Two-electron density-matrix bounds for tetrachloromethane (CCl₄) with C–Cl at 3 Å, (8e, 8o)

The model geometry is Td, with these bond lengths in Å: each C–Cl 1.77. From there C–Cl1, C–Cl2, C–Cl3 and C–Cl4 are set to 3 Å, the pieces moving rigidly. H is the Coulomb Hamiltonian of 8 electrons in the 8 natural orbitals of a ¹A₁ CASSCF/6-31G solution, with 33 inner orbitals (13 a₁, 4 a₂, 8 b₁, 8 b₂) kept full. This finite model is defined by its integrals in double precision, and its lower bounds say nothing about the continuum.

Orbitals (C2v labels; main atomic weights):
1 (a₁): C 2s
2 (b₁): σ(C–Cl1, C–Cl2); Cl1/Cl2 3p 74%, C 2p 26%
3 (b₂): σ(C–Cl3, C–Cl4); Cl3/Cl4 3p 74%, C 2p 26%
4 (a₁): σ(C–Cl); Cl 3p 74%, C 2p 26%
5 (a₁): σ*(C–Cl); Cl 3p 98%
6 (b₁): σ*(C–Cl1, C–Cl2); C 2p 74%, Cl1/Cl2 3p 26%
7 (b₂): σ*(C–Cl3, C–Cl4); C 2p 74%, Cl3/Cl4 3p 26%
8 (a₁): σ*(C–Cl); C 2p 74%, Cl 3p 26%

The determinant Φ with occupations |22220000⟩ lies at −1875.0904 hartree. E is H's lowest singlet eigenvalue, in millihartree (mEh) from there, and −E will be called the correlation energy. How closely does each positivity condition bound E, and what does it forbid?

Energy bounds are rounded outwards (lower ones down, upper ones up). The gaps and percentages that follow come from the printed numbers, and are rounded down where marked ≥.

⟨H⟩ is linear in the one- and two-electron density matrices (the moments), so its minimum under conditions that every state obeys is a lower bound, here certified in interval arithmetic. The minimizing moments are called the optimum. With annihilators a, occupations n = a†a and their total N, ⟨B†B⟩ ≥ 0 for any linear combination B of monomials aa (D), a†a† (Q) or a†a (G). For aaa (T1) or a†aa (T2), the three-electron terms cancel in ⟨B†B + BB†⟩ ≥ 0. The moments are spin-invariant, and obey the sum rules ⟨X(N − 8)⟩ = ⟨XS_z⟩ = 0 for X = 1 or a†a. So the 8 electrons form 10 singlet and 18 triplet pairs, as do the 8 holes. The 352 distinct moments fill blocks of these sizes.
operators | A₁ | A₂ | B₁ | B₂
D, Q, spin 0 | 16 | 4 | 8 | 8
D, Q, spin 1 | 8 | 4 | 8 | 8
G, spin 0 | 24 | 8 | 16 | 16
G, spin 1 | 24 | 8 | 16 | 16
T1, spin 1/2 | 52 | 32 | 42 | 42
T1, spin 3/2 | 12 | 16 | 14 | 14
T2, spin 1/2 | 160 | 96 | 128 | 128
T2, spin 3/2 | 64 | 48 | 56 | 56

H couples Φ by V = 78 mEh to a function with occupations |21211100⟩ that lies Δ = 155 above it, so those two alone reach about Δ/2 − √(V² + Δ²/4) = −32. Full CI (492 ¹A₁ functions) gives a state Ψ with the leading weights |22220000⟩ 0.237, |21211100⟩ 0.067, |22111010⟩ 0.067, |22021001⟩ 0.033, |20221001⟩ 0.033, |22202000⟩ 0.031 and occupations 1.946, 1.306, 1.306, 1.306, 0.854, 0.427, 0.427, 0.427. With such a weight, Φ may lie well above the Hartree–Fock determinant, which would make relative gaps look smaller. Another singlet lies only about 13 mEh higher, so an optimum may resemble a mixture of states more than Ψ. Ψ proves E ≤ −396.88 and is numerically exact, so a lower bound's gap to that is its own slack. Among cheaper upper bounds, CISD (51 functions) gives −242, CISDT (159 functions) gives −291 and CISDTQ (333 functions) gives −364.

In the ladder, Pauli caps each spin orbital at one electron. An eigenvalue is the least value of a condition's mean square over B with coefficients of norm 1, and the last column has those below −10⁻⁵ of the next two conditions, at each optimum.
conditions | E ≥ | gap | gap over −E | seconds | eigenvalues
D | −3011 | 2614.12 | 659% | 0.05 | Q −2.3, G −4.8
D+Pauli | −2673 | 2276.12 | 574% | 0.04 | Q −0.98, G −3.4
DQ | −2127 | 1730.12 | 436% | 0.05 | G −3.0, T1 −0.50
DG | −467.2 | 70.32 | 18% | 0.1 | Q −0.14, T1 −0.14
DQG | −438.6 | 41.72 | 11% | 0.1 | T1 −0.080, T2 −0.11
DQG+T1 | −423.3 | 26.42 | 6.7% | 0.2 | T2 −0.033
DQG+T2 | −406.50 | 9.62 | 2.4% | 1.4 | T1 −0.0062
DQG+T1+T2 | −405.00 | 8.12 | 2.0% | 1.7 | –

D alone lets orbital 1 [C 2s] hold 3.35 electrons, and Pauli closes 13% of the D gap.

The D+Pauli optimum violates Q, for example on orbital 1 [C 2s]. For B = a†₁↑a†₁↓, B†B = (1−n₁↑)(1−n₁↓) = 1 − n₁↑ − n₁↓ + n₁↑n₁↓ has the mean 0.022 in Ψ, but −0.903 in that optimum. In all, Q closes 24% of the D+Pauli gap. Imposing this inequality alone gives E ≥ −2561, or 21% of the gain from Q.

The DQ optimum violates G, for example on orbitals 2 [σ(C–Cl1, C–Cl2)] and 6 [σ*(C–Cl1, C–Cl2)]. For B = a†₂↑a₆↑, B†B = (1−n₂↑)n₆↑ = n₆↑ − n₂↑n₆↑ has the mean 0.158 in Ψ, but −1.000 in that optimum. In all, G closes 98% of the DQ gap. Imposing this inequality alone gains next to nothing. All of G on these 2 orbitals gains next to nothing.

The DG optimum violates Q, for example on orbitals 1 [C 2s], 4 [σ(C–Cl)] and 5 [σ*(C–Cl)]. Take B₁ = a†₅↑a†₅↓, B₂ = a†₄↑a†₄↓ and B₃ = a†₁↑a†₁↓.
rounded mean of | Ψ | DG
B₁†B₁ = (1−n₅↑)(1−n₅↓) = 1 − n₅↑ − n₅↓ + n₅↑n₅↓ | 0.378 | 0.511
B₂†B₂ = (1−n₄↑)(1−n₄↓) = 1 − n₄↑ − n₄↓ + n₄↑n₄↓ | 0.189 | 0.073
B₃†B₃ = (1−n₁↑)(1−n₁↓) = 1 − n₁↑ − n₁↓ + n₁↑n₁↓ | 0.022 | 0.071
B₁†B₂ = a₅↓a₅↑a†₄↑a†₄↓ = a†₄↑a†₄↓a₅↓a₅↑ | −0.126 | −0.186
B₁†B₃ = a₅↓a₅↑a†₁↑a†₁↓ = a†₁↑a†₁↓a₅↓a₅↑ | 0.003 | 0.104
B₂†B₃ = a₄↓a₄↑a†₁↑a†₁↓ = a†₁↑a†₁↓a₄↓a₄↑ | −0.002 | 0.027
For B = B₁ + 2B₂ − B₃, the last column gives ⟨B†B⟩ = 0.511 + 4×0.073 + 0.071 − 4×0.186 − 2×0.104 − 4×0.027 = −0.186, against 0.654 in Ψ. In all, Q closes 41% of the DG gap. Imposing this 3×3 block alone gains next to nothing. All of Q on these 3 orbitals gains next to nothing.

The DQG optimum violates T1, for example on orbitals 2 [σ(C–Cl1, C–Cl2)], 3 [σ(C–Cl3, C–Cl4)], 4 [σ(C–Cl)], 5 [σ*(C–Cl)], 6 [σ*(C–Cl1, C–Cl2)], 7 [σ*(C–Cl3, C–Cl4)] and 8 [σ*(C–Cl)]. Take B₁ = a₈↑a₅↓a₄↑, B₂ = a₆↓a₄↑a₂↑ and B₃ = a₇↓a₄↑a₃↑ (braces are anticommutators).
rounded mean of | Ψ | DQG
{B₁†, B₁} = n₄↑n₅↓n₈↑ + (1−n₄↑)(1−n₅↓)(1−n₈↑) = 1 − n₄↑ − n₅↓ − n₈↑ + n₄↑n₅↓ + n₄↑n₈↑ + n₅↓n₈↑ | 0.152 | 0.103
{B₂†, B₂} = n₂↑n₄↑n₆↓ + (1−n₂↑)(1−n₄↑)(1−n₆↓) | 0.080 | 0.015
{B₃†, B₃} = n₃↑n₄↑n₇↓ + (1−n₃↑)(1−n₄↑)(1−n₇↓) | 0.080 | 0.015
{B₁†, B₂} = −[n₄↑ + (1−n₄↑)]a†₅↓a†₈↑a₆↓a₂↑ = −a†₅↓a†₈↑a₆↓a₂↑ | 0.019 | 0.028
{B₁†, B₃} = −[n₄↑ + (1−n₄↑)]a†₅↓a†₈↑a₇↓a₃↑ = −a†₅↓a†₈↑a₇↓a₃↑ | −0.019 | −0.028
{B₂†, B₃} = [n₄↑ + (1−n₄↑)]a†₂↑a†₆↓a₇↓a₃↑ = a†₂↑a†₆↓a₇↓a₃↑ | 0.002 | 0.018
For B = B₁ − 2B₂ + 2B₃, the last column gives ⟨B†B + BB†⟩ = 0.103 + 4×0.015 + 4×0.015 − 4×0.028 − 4×0.028 − 8×0.018 = −0.145, against 0.624 in Ψ. In all, T1 closes 37% of the DQG gap. Imposing this 3×3 block alone gains next to nothing. All of T1 on these 7 orbitals gives E ≥ −433.4, or 34% of the gain from T1.

The DQG optimum violates T2, for example on orbitals 1 [C 2s] and 5 [σ*(C–Cl)]. For B = a†₁↓a₅↑a₁↑, {B†, B} = n₁↑(1−n₁↓)n₅↑ + (1−n₁↑)n₁↓(1−n₅↑) = n₁↓ − n₁↑n₁↓ + n₁↑n₅↑ − n₁↓n₅↑ has the mean 0.002 in Ψ, but −0.014 in that optimum. In all, T2 closes 77% of the DQG gap. Imposing this inequality alone gains next to nothing. All of T2 on these 2 orbitals gives E ≥ −438.4, or 0.6% of the gain from T2.

The DQG+T1 optimum violates T2, for example on orbitals 1 [C 2s], 2 [σ(C–Cl1, C–Cl2)] and 6 [σ*(C–Cl1, C–Cl2)]. Take B₁ = a†₁↓a₂↓a₁↑ and B₂ = a†₁↓a₆↓a₁↑.
rounded mean of | Ψ | DQG+T1
{B₁†, B₁} = n₁↑(1−n₁↓)n₂↓ + (1−n₁↑)n₁↓(1−n₂↓) = n₁↓ − n₁↑n₁↓ + n₁↑n₂↓ − n₁↓n₂↓ | 0.006 | 0.008
{B₂†, B₂} = n₁↑(1−n₁↓)n₆↓ + (1−n₁↑)n₁↓(1−n₆↓) | 0.004 | −0.002
{B₁†, B₂} = [n₁↑(1−n₁↓) − (1−n₁↑)n₁↓]a†₂↓a₆↓ = (n₁↑ − n₁↓)a†₂↓a₆↓ | 0.001 | 0.010
The last column's −0.002 for B₂ is already impossible, and the cross term makes it worse. For B = B₁ − B₂, ⟨B†B + BB†⟩ = 0.008 − 0.002 − 2×0.010 = −0.014, against 0.008 in Ψ. In all, T2 closes 69% of the DQG+T1 gap. Imposing this 2×2 block alone gives E ≥ −422.2, or 6.0% of the gain from T2. All of T2 on these 3 orbitals gives E ≥ −421.2, or 11% of that gain.

The optima's moments, here and above, are uncertified. In this selection, n with no arrow counts both spins, and S is an orbital's spin.
rounded mean of | Ψ | DQG+T1+T2 | DQG+T1 | DQG | DQ
n₁ | 1.946 | 1.926 | 1.892 | 1.811 | 1.000
n₂, n₃, n₄ | 1.306 | 1.318 | 1.325 | 1.393 | 1.000
n₅ | 0.854 | 0.855 | 0.878 | 0.808 | 1.000
n₆, n₇, n₈ | 0.427 | 0.421 | 0.418 | 0.400 | 1.000
a†₆↑a†₆↓a₂↓a₂↑ | −0.159 | −0.162 | −0.177 | −0.218 | −0.290
a†₅↑a†₅↓a₂↓a₂↑ | −0.126 | −0.116 | −0.119 | −0.153 | 0.000
a†₈↑a†₈↓a₄↓a₄↑ | −0.095 | −0.104 | −0.124 | −0.154 | 0.000
S₅·S₆ | −0.089 | −0.094 | −0.067 | −0.076 | −0.401
S₂·S₄ | −0.081 | −0.082 | −0.099 | −0.116 | −0.487

So −405.00 ≤ E ≤ −396.88. CISD provably holds at least 242/438.6 ≥ 55.1% of the correlation energy by DQG, and 242/405.00 ≥ 59.7% by DQG+T1+T2.